Two-electron density-matrix bounds for As₂⁻, (5e, 4o)

The bond length is set to 2.18 Å. H is the Coulomb Hamiltonian of 5 electrons in the 4 natural orbitals of a ²B₂g CASSCF/cc-pVDZ solution, with 31 inner orbitals (9 ag, 1 b₁g, 3 b₂g, 3 b₃g, 1 au, 8 b₁u, 3 b₂u, 3 b₃u) kept full. This finite model is defined by its integrals in double precision, and its lower bounds say nothing about the continuum.

Orbitals (D2h labels; main atomic weights):
1 (b₃u): π; As 4p 100%
2 (b₂u): π; As 4p 99%
3 (b₂g): π*; As 4p 99%
4 (b₃g): π*; As 4p 100%

The determinant Φ with occupations |2210⟩ and unpaired spins up lies at −4468.3465 hartree. E is H's lowest doublet eigenvalue, in millihartree (mEh) from there, and −E will be called the correlation energy. How closely does each positivity condition bound E, and what does it forbid?

Energy bounds are rounded outwards (lower ones down, upper ones up). The gaps and percentages that follow come from the printed numbers, and are rounded up where marked ≤.

⟨H⟩ is linear in the one- and two-electron density matrices (the moments), so its minimum under conditions that every state obeys is a lower bound, here certified in interval arithmetic. The minimizing moments are called the optimum. With annihilators a, occupations n = a†a and their total N, ⟨B†B⟩ ≥ 0 for any linear combination B of monomials aa (D), a†a† (Q) or a†a (G). For aaa (T1) or a†aa (T2), the three-electron terms cancel in ⟨B†B + BB†⟩ ≥ 0. With S_z = S = 1/2, the sum rules are ⟨X(N↑ − 3)⟩ = ⟨X(N↓ − 2)⟩ = ⟨XS₊⟩ = 0 for X = 1 or a†a. They fix 3 ↑↑, 6 ↑↓ and 1 ↓↓ electron pairs, and 0, 2 and 1 hole pairs. The 66 distinct moments fill blocks of these sizes.
operators | Ag | B₁g | B₂g | B₃g | Au | B₁u | B₂u | B₃u
D, Q, ΔS_z = 0 | 4 | 4 | 0 | 0 | 4 | 4 | 0 | 0
D, Q, ΔS_z = ±1 | 0 | 2 | 0 | 0 | 2 | 2 | 0 | 0
G, ΔS_z = 0 | 8 | 8 | 0 | 0 | 8 | 8 | 0 | 0
G, ΔS_z = ±1 | 4 | 4 | 0 | 0 | 4 | 4 | 0 | 0
T1, ΔS_z = ±1/2 | 0 | 0 | 6 | 6 | 0 | 0 | 6 | 6
T1, ΔS_z = ±3/2 | 0 | 0 | 1 | 1 | 0 | 0 | 1 | 1
T2, ΔS_z = ±1/2 | 0 | 0 | 22 | 22 | 0 | 0 | 22 | 22
T2, ΔS_z = ±3/2 | 0 | 0 | 6 | 6 | 0 | 0 | 6 | 6

H couples Φ by V = 89 mEh to a function with occupations |2012⟩ that lies Δ = 290 above it, so those two alone reach about Δ/2 − √(V² + Δ²/4) = −25. Full CI (5 ²B₂g functions) gives a state Ψ with the leading weights |2210⟩ 0.921, |2012⟩ 0.047, |1121⟩ 0.031, |0212⟩ 0.0010 and occupations 1.967, 1.874, 1.031, 0.128. Ψ proves E ≤ −36.3536 and is numerically exact, so a lower bound's gap to that is its own slack.

In the ladder, Pauli caps each spin orbital at one electron. An eigenvalue is the least value of a condition's mean square over B with coefficients of norm 1, and the last column has those below −10⁻⁵ of the next two conditions, at each optimum.
conditions | E ≥ | gap | gap over −E | seconds | eigenvalues
D | −511 | 474.6464 | 1306% | 0.02 | Q −0.84, G −2.8
D+Pauli | −506 | 469.6464 | 1292% | 0.02 | Q −0.67, G −2.3
DQ | −88.1 | 51.7464 | 142% | 0.02 | G −0.28, T1 −0.28
DG | −44.97 | 8.6164 | 24% | 0.03 | Q −0.073, T1 −0.063
DQG | −38.44 | 2.0864 | 5.7% | 0.04 | T1 −0.0084, T2 −0.0094
DQG+T1 | −37.235 | 0.8814 | 2.4% | 0.06 | T2 −0.0063
DQG+T2 | −36.3537 | 0.0001 | ≤ 0.00028% | 0.1 | –
DQG+T1+T2 | −36.3537 | 0.0001 | ≤ 0.00028% | 0.1 | –

The D+Pauli optimum violates Q, for example on orbital 2 [π]. For B = a†₂↑a†₂↓, B†B = (1−n₂↑)(1−n₂↓) = 1 − n₂↑ − n₂↓ + n₂↑n₂↓ has the mean 0.047 in Ψ, but −0.672 in that optimum. In all, Q closes 89% of the D+Pauli gap. Imposing this inequality alone gains next to nothing.

The DQ optimum violates G, for example on orbitals 1, 2 [π] and 3, 4 [π*]. Take B₁ = a†₃↓a₁↓, B₂ = a†₄↑a₂↑ and B₃ = a†₂↓a₄↓.
rounded mean of | Ψ | DQ
B₁†B₁ = n₁↓(1−n₃↓) = n₁↓ − n₁↓n₃↓ | 0.968 | 0.854
B₂†B₂ = n₂↑(1−n₄↑) = n₂↑ − n₂↑n₄↑ | 0.930 | 0.840
B₃†B₃ = (1−n₂↓)n₄↓ = n₄↓ − n₂↓n₄↓ | 0.056 | 0.146
B₁†B₂ = a†₁↓a₃↓a†₄↑a₂↑ = −a†₁↓a†₄↑a₃↓a₂↑ | 0.020 | 0.000
B₁†B₃ = a†₁↓a₃↓a†₂↓a₄↓ = a†₁↓a†₂↓a₄↓a₃↓ | −0.090 | −0.353
B₂†B₃ = a†₂↑a₄↑a†₂↓a₄↓ = a†₂↑a†₂↓a₄↓a₄↑ | −0.209 | −0.350
For B = B₁ + B₂ + 2B₃, the last column gives ⟨B†B⟩ = 0.854 + 0.840 + 4×0.146 + 2×0.000 − 4×0.353 − 4×0.350 = −0.534, against 0.966 in Ψ. In all, G closes 96% of the DQ gap. Imposing this 3×3 block alone gives E ≥ −82.4, or 11% of the gain from G.

The DG optimum violates Q, for example on orbitals 1 [π] and 3 [π*]. For B = a†₁↓a†₃↑, B†B = (1−n₁↓)(1−n₃↑) = 1 − n₁↓ − n₃↑ + n₁↓n₃↑ has the rounded mean 0.000 in Ψ, but −0.066 in that optimum. In all, Q closes 76% of the DG gap. Imposing this inequality alone gives E ≥ −42.59, or 36% of the gain from Q. All of Q on these 2 orbitals gives E ≥ −40.54, or 68% of that gain.

The DQG optimum violates T1, for example on orbitals 1, 2 [π] and 3, 4 [π*]. Take B₁ = a₂↓a₂↑a₁↓ and B₂ = a₄↓a₃↓a₂↑ (braces are anticommutators).
rounded mean of | Ψ | DQG
{B₁†, B₁} = n₁↓n₂↑n₂↓ + (1−n₁↓)(1−n₂↑)(1−n₂↓) = 1 − n₁↓ − n₂↑ − n₂↓ + n₁↓n₂↑ + n₁↓n₂↓ + n₂↑n₂↓ | 0.921 | 0.912
{B₂†, B₂} = n₂↑n₃↓n₄↓ + (1−n₂↑)(1−n₃↓)(1−n₄↓) | 0.009 | 0.008
{B₁†, B₂} = −[n₂↑ + (1−n₂↑)]a†₁↓a†₂↓a₄↓a₃↓ = −a†₁↓a†₂↓a₄↓a₃↓ | 0.090 | 0.112
In the last column the cross term's size exceeds the Cauchy–Schwarz limit √(0.912×0.008) = 0.085. For B = B₁ − 6B₂, ⟨B†B + BB†⟩ = 0.912 + 36×0.008 − 12×0.112 = −0.144, against 0.165 in Ψ. In all, T1 closes 58% of the DQG gap. Imposing this 2×2 block alone gives E ≥ −38.272, or 14% of the gain from T1.

T2 closes 99.995% of the DQG gap. Its eigenvalue −0.0094 at that optimum belongs to B = 0.62 a†₄↑a₄↓a₂↑ + 0.36 n₂↑a₂↓ + 0.31 n₄↓a₂↓ + 0.31 n₃↓a₂↓ − 0.29 n₁↓a₂↓ + …

The DQG+T1 optimum violates T2, for example on orbitals 1, 2 [π] and 3, 4 [π*]. Take B₁ = a†₂↓a₄↓a₃↓, B₂ = n₄↓a₁↓, B₃ = a†₄↑a₃↓a₂↑ and B₄ = a†₃↑a₃↓a₁↑, with {B₂†, B₃} = {B₂†, B₄} = 0.
rounded mean of | Ψ | DQG+T1
{B₁†, B₁} = (1−n₂↓)n₃↓n₄↓ + n₂↓(1−n₃↓)(1−n₄↓) = n₂↓ − n₂↓n₃↓ − n₂↓n₄↓ + n₃↓n₄↓ | 0.9296 | 0.9270
{B₂†, B₂} = n₁↓n₄↓ + (1−n₁↓)n₄↓ | 0.0572 | 0.0618
{B₃†, B₃} = n₂↑n₃↓(1−n₄↑) + (1−n₂↑)(1−n₃↓)n₄↑ | 0.0562 | 0.0532
{B₄†, B₄} = n₁↑(1−n₃↑)n₃↓ + (1−n₁↑)n₃↑(1−n₃↓) | 0.0010 | 0.0023
{B₁†, B₂} = a†₄↓a₄↓a₁↓a†₃↓a†₄↓a₂↓ = −a†₃↓a†₄↓a₂↓a₁↓ | 0.0901 | 0.0964
{B₁†, B₃} = −[n₃↓ + (1−n₃↓)]a†₄↑a†₄↓a₂↓a₂↑ = −a†₄↑a†₄↓a₂↓a₂↑ | 0.2090 | 0.1995
{B₁†, B₄} = −[n₃↓ + (1−n₃↓)]a†₃↑a†₄↓a₂↓a₁↑ = −a†₃↑a†₄↓a₂↓a₁↑ | 0.0000 | 0.0134
{B₃†, B₄} = −[n₃↓ + (1−n₃↓)]a†₂↑a†₃↑a₄↑a₁↑ = −a†₂↑a†₃↑a₄↑a₁↑ | 0.0000 | 0.0000
For B = 2B₁ − 3B₂ − 7B₃ − 7B₄, the last column gives ⟨B†B + BB†⟩ = 4×0.9270 + 9×0.0618 + 49×0.0532 + 49×0.0023 − 12×0.0964 − 28×0.1995 − 28×0.0134 + 98×0.0000 = −0.1343, against 0.1028 in Ψ. In all, T2 closes 99.99% of the DQG+T1 gap. Imposing this 4×4 block alone gives E ≥ −37.179, or 6.4% of the gain from T2.

The optima's moments, here and above, are uncertified. In this selection, n with no arrow counts both spins, and S is an orbital's spin.
rounded mean of | Ψ | DQG+T1+T2 | DQG+T1 | DQG | DQ
n₁ | 1.967 | 1.967 | 1.953 | 1.955 | 1.851
n₂ | 1.874 | 1.874 | 1.872 | 1.859 | 1.711
n₃ | 1.031 | 1.031 | 0.993 | 1.030 | 1.131
n₄ | 0.128 | 0.128 | 0.182 | 0.156 | 0.306
a†₄↑a†₄↓a₂↓a₂↑ | −0.209 | −0.209 | −0.200 | −0.219 | −0.350
a†₄↑a†₄↓a₁↓a₁↑ | −0.030 | −0.030 | −0.032 | −0.030 | 0.002
a†₂↑a†₂↓a₁↓a₁↑ | 0.007 | 0.007 | 0.008 | 0.007 | −0.001
S₂·S₄ | −0.020 | −0.020 | −0.021 | −0.023 | 0.000
S₁·S₂ | −0.010 | −0.010 | −0.010 | −0.011 | 0.002

So −36.3537 ≤ E ≤ −36.3536.